Slowest relaxation of a stirred mixture of 4 species

N particles react by
2A ⇌ 2B, k = 18 forward, 2 back
2A ⇌ B + D, k = 3 forward, 1 back
A + B ⇌ 2D, k = 2 forward, 6 back
A + C ⇌ 2D, k = 2 forward, 2 back
B + C ⇌ 2D, k = 2 forward, 6 back
B + D ⇌ 2C, k = 3 forward, 9 back
at rates k·nn′/N, or k·n(n − 1)/N for like reactants. Bound the master equation's least nonzero decay rate Δ, over all compositions, as N → ∞.

All bounds are rounded outwards (lower ones down, upper ones up). The percentage width comes from the printed bounds.

Write dp/dt = −Hp/N. Detailed balance holds at A:B:C:D = 1:3:1:1, so H is similar to a sum of positive terms hᵢⱼ, one for each pair of particles. Two particles: H = [[42,−4,−1,0], [−36,4,0,0], [−6,0,4,−18], [0,0,−3,18]] on AA,BB,BD,CC; H = [[2,0,0,−12], [0,2,0,−4], [0,0,2,−12], [−2,−2,−2,28]] on AB,AC,BC,DD; and H = 0 on any other pair. So a pair term has norm at most 45.612.

Upper bounds. The fractions obey a′ = −42a² − 2ab − 2ac + 4b² + 2bd + 8d², b′ = 39a² − 2ab − 4b² − 2bc − 4bd + 9c² + 12d², c′ = −2ac − 2bc + 6bd − 18c² + 8d², d′ = 3a² + 4ab + 4ac + 4bc − 4bd + 9c² − 28d². Near an equilibrium, linear observables are eigenfunctions up to an error of order 1/√N, so each nonzero eigenvalue x of the linearized dynamics is at least Δ. Its matrix is minus the Jacobian. For example, by composition A:B:C:D,
1:3:1:1 has [[46,−12,1,−11], [−36,16,−6,−6], [1,−2,22,−17], [−11,−2,−17,34]]/3, x(3x³ − 118x² + 1363x − 4176) = 0, so Δ ≤ 4.848.

Lower bounds. H² sums products of pair terms that coincide (≥ 0), share one particle (T) or are disjoint (R ≥ 0). If T + tR ≥ κH for n particles and some fixed t, averaging over the n-subsets of N particles gives T + tR(n − 3)/(N − 3) ≥ κH(N − 2)/(n − 2). For large N the left side is at most H², so Δ ≥ κ/(n − 2).

Lower bounds on Δ as n grows. Knabe's version uses only the n-particle gap ε and the pair term's norm, and the other columns are κ/(n − 2):
n | largest matrix | gap ε of H ≥ | Knabe (ε − 45.612)/(n − 2) | t = 0 | t = 1 | t = 100 | seconds
3 | 20 | 0.7072 | none | fails (≈ −11) | fails (≈ −11) | fails (≈ −11) | 0.02
4 | 35 | 2.453 | none | fails (≈ −6.1) | fails (≈ −4.3) | 0.160 | 0.03
5 | 56 | 5.08 | none | fails (≈ −3.2) | fails (≈ −1.5) | 4.49 | 0.03
7 | 120 | 12.9 | none | fails (≈ −1.2) | 0.781 | 4.748 | 0.07
10 | 286 | 30.63 | none | fails (≈ −0.15) | 2.08 | 4.797 | 0.3

So 4.797 ≤ Δ ≤ 4.848, a width of 1.1% of the upper bound. A worst state (uncertified) at n = 10, t = 100 has mean composition 15:48:20:17%, against 17:50:17:17% (100% in all before rounding) for the best equilibrium above.